Sums of squares for a spin-½ chain with XX and XZ terms

Each site n ∈ ℤ has a spin ½, with Pauli matrices Xₙ, Yₙ, Zₙ, and

H = Σₙ [−XₙXₙ₊₁ − 1.5 XₙZₙ₊₁].

Bound the ground-state energy per site, e, by writing H as a constant plus squares.

Bounds are rounded outwards (lower ones down, upper ones up), but values after ≈ are rounded to the nearest. Gaps come from the printed numbers.

Term by term, e ≥ −2.5. Anticommuting terms do better, with a term shared among its translates where that helps: (−0.75X₁Z₂ − X₂X₃ − 0.75X₂Z₃)² = 2.125, so e ≥ −√2.125 ≥ −1.458.

A square A†A has a nonnegative mean, and a Pauli string's lies in [−1, 1]. Write ≃ for equality once summed over translates.
A = 6 − 3X₁Z₂ − 4X₂X₃ − 3X₂Z₃ has A†A = 70 − 36X₁Z₂ − 48X₂X₃ − 36X₂Z₃ ≃ 70 − 48X₁X₂ − 72X₁Z₂.
The summand of H is then ≃ (1/48) A†A − 35/24, so e ≥ −35/24 ≈ −1.4583. That does no better than the anticommuting sets.

Matrix-product states of bond dimension χ give e ≤ −1.43012 (χ = 2) and −1.43027 (χ = 4 to 32). The best product state found has −1.40139, which puts the correlation energy at about 0.02888. Gaps to −1.43027 below are fractions of that.

A semidefinite program finds the best squares built from all strings, of limited length, in a window of sites, with leftover terms of H bounded by their size:

most factors | most sites spanned | window | strings | e ≥ | gap | time
1 | 1 | 4 | 13 | −1.803 | 13× | 0.02 s
1 | 1 | 12 | 37 | −1.803 | 13× | 0.03 s
2 | 2 | 4 | 40 | −1.458 | 96% | 0.03 s
2 | 2 | 10 | 112 | −1.446 | 54% | 0.2 s
2 | 3 | 6 | 100 | −1.442 | 41% | 0.1 s
3 | 3 | 4 | 112 | −1.458 | 96% | 0.09 s
3 | 3 | 6 | 208 | −1.4343 | 14% | 0.5 s
2 | 3 | 10 | 184 | −1.4396 | 32% | 1 s
3 | 3 | 8 | 304 | −1.43106 | 2.7% | 5 s
3 | 4 | 6 | 397 | −1.4343 | 14% | 3 s

So −1.43106 ≤ e ≤ −1.43027. The lower bound comes from the row (3, 3, 8), by a separate certificate that is not printed.

uncertified mean | best row's optimum | trial state
XₙXₙ₊₁ | 0.726 | 0.729
XₙZₙ₊₁ | 0.470 | 0.468